Weighted clusters for the mixed-spin (1/2, 1) XY model on the three-dimensional Lieb lattice, Δ = 0

Spins 1/2 (A sites) and 1 (B sites) sit on the infinite three-dimensional Lieb lattice (a simple cubic lattice with an extra site on every bond). Its 3D cell has four sites (A, B1 to B3), and B1(0,1,0) is B1 shifted by (0,1,0) cells. Each cell's six bonds are equivalent, with J = 1: A–B1, A–B1(0,1,0), A–B2, A–B2(0,0,1), A–B3, A–B3(−1,0,0).
H = Σ J (SˣᵢSˣⱼ + SʸᵢSʸⱼ + Δ SᶻᵢSᶻⱼ) counts each bond once, with Δ = 0 and ħ = 1. Bound the ground-state energy per site, e.

Bounds are rounded outwards (lower ones down, upper ones up), and the levels in the term-by-term sum down. Gaps and percentages come from the printed numbers.

Let t be the mean of ⟨SˣSˣ + SʸSʸ⟩ over the bonds and z that of ⟨SᶻSᶻ⟩ over the bonds. Then e = 1.5 t. One bond splits by its total Sᶻ, with levels ±√0.5, 0. Term by term, e ≥ −(3/2) × 0.7072 = −1.0608.

Any state bounds e from above. These repeat a unit along the given cell vectors, perhaps with commuting or disjoint gates on top, so that interval arithmetic can evaluate them on the infinite lattice.
optimized unit | repeated by | e ≤
four unentangled spins | (1,0,0) (0,1,0) (0,0,1) | −0.75 + 10⁻⁶
four spins with 6 commuting gates exp(−iθSᶻSᶻ), one a bond, in local axes | (1,0,0) (0,1,0) (0,0,1) | −0.7815
one 8-site cluster | (1,0,0) (0,1,0) (0,0,2) | −0.7694
one 8-site cluster joined by two 3-site gates | (1,1,0) (1,0,1) (0,1,1) | −0.7804

For Anderson's cluster bound, spread one cell's total couplings, 6 for t and 0 for z, over the matching terms in a cluster, to make an operator W. Averaged over its symmetry copies, ⟨W⟩ = 4e in the ground state, so e ≥ λ/4 for its lowest eigenvalue λ. The weights can be tuned, and other terms added with weights that cancel over equivalent places, since neither changes that average. These are six of 22 clusters tried with tuned weights, each the best trade-off of bound and simplicity in its size range, except V, picked as a weaker contrast:
I, A with two of its six neighbours: A, B1, B1(0,1,0)
II, A with four of its six neighbours: A, B2, B3, B2(0,0,1), B3(−1,0,0)
III, A with five of its six neighbours: A, B1, B2, B3, B2(0,0,1), B3(−1,0,0)
IV, A with its six neighbours: A, B1, B2, B3, B1(0,1,0), B2(0,0,1), B3(−1,0,0)
V, a bond with two of its six neighbours and five further sites: A, B1, A(0,−1,0), B1(0,1,0), A(0,1,0), B1(0,−1,0), A(0,−2,0), B1(0,2,0), A(0,2,0)
VI, A with its six neighbours and four further sites: A, B1, B1(0,1,0), B2, B3, B2(0,0,1), B3(−1,0,0), A(1,0,0), A(−1,0,0), A(0,0,1), A(0,0,−1)

The table has certified lower bounds on e, with the number of free weights in brackets. The gap is from a row's best bound to the best trial state's energy, relative to that energy's magnitude, 0.7815.
cluster | sites | bonds | equal weights | tuned weights | added one- and two-site terms | added three-site terms | gap | seconds
I | 3 | 2 | −0.9186 | none free | none free | not run | 18% | <0.1
II | 5 | 4 | −0.8386 | none free | none free | none free | 7.3% | 0.1
III | 6 | 5 | −0.8216 | −0.8216 (2) | −0.8216 (6) | −0.8216 (17) | 5.1% | 0.7
IV | 7 | 6 | −0.8101 | none free | none free | none free | 3.7% | 0.3
V | 9 | 8 | −0.9039 | −0.8779 (6) | −0.8776 (20) | −0.8775 (62) | 12% | 6
VI | 11 | 10 | −0.8626 | −0.8048 (4) | −0.8046 (13) | not run | 3.0% | 7
On VI, tuned weights close 71% of the gap from −0.8626 and added one- and two-site terms 0.25%. The 7 sites of IV beat the 9 of V by 0.0674.

Number the sites of IV from 1 to 7. Equal weights put 1 for t on 1–2, 1–3, 1–4, 1–5, 1–6, 1–7; 0 for z on 1–2, 1–3, 1–4, 1–5, 1–6, 1–7. For total Sᶻ = 1/2, 3/2, 5/2, 7/2, 9/2, W's lowest levels are −3.2404, −3.1623, −3.0000, −2.7386, −2.3452, and no other sector goes below the least of them. Interval Cholesky factorization proves W ≥ −3.2404, so e ≥ −0.8101.

The best lower bound is the table's entry for VI with added one- and two-site terms, whose certificate isn't printed. So −0.8046 ≤ e ≤ −0.7815, which is 0.0315 to 0.0546 below the unentangled state's −0.75. Quantum Monte Carlo on 864 sites at temperature 1/20 gives an uncertified −0.7865 ± 0.0002, 78% of the way from the lower bound to the upper.
uncertified mean | optimum of cluster VI | best trial state | difference × coefficient in e
t | −0.5363 | −0.5211 | 0.0228
z | −0.0421 | −0.0411 | 0.0000
The last column adds up to 0.0228, which differs from cluster VI's gap of 0.0231 owing to rounding.

Reusing cluster IV, without added terms, at other values of Δ gives these bounds, beside its uncertified means:
Δ | e ≥ | t | z
−0.6 | −0.7735 | −0.54 | −0.04
−0.4 | −0.7855 | −0.54 | −0.04
−0.2 | −0.7977 | −0.54 | −0.04
0.2 | −0.8227 | −0.54 | −0.04
0.4 | −0.8355 | −0.54 | −0.04
0.8 | −0.8617 | −0.54 | −0.04
Used as a trial state at another Δ, the original ground state has energy e + (1.5 z)(Δ), which can't be below that row's bound. Since e ≤ −0.7815, Δ = 0.8 gives z ≥ (−0.8617 + 0.7815)/1.2 ≥ −0.067 and Δ = −0.6 gives z ≤ (−0.7735 + 0.7815)/(−0.9) ≤ −0.008.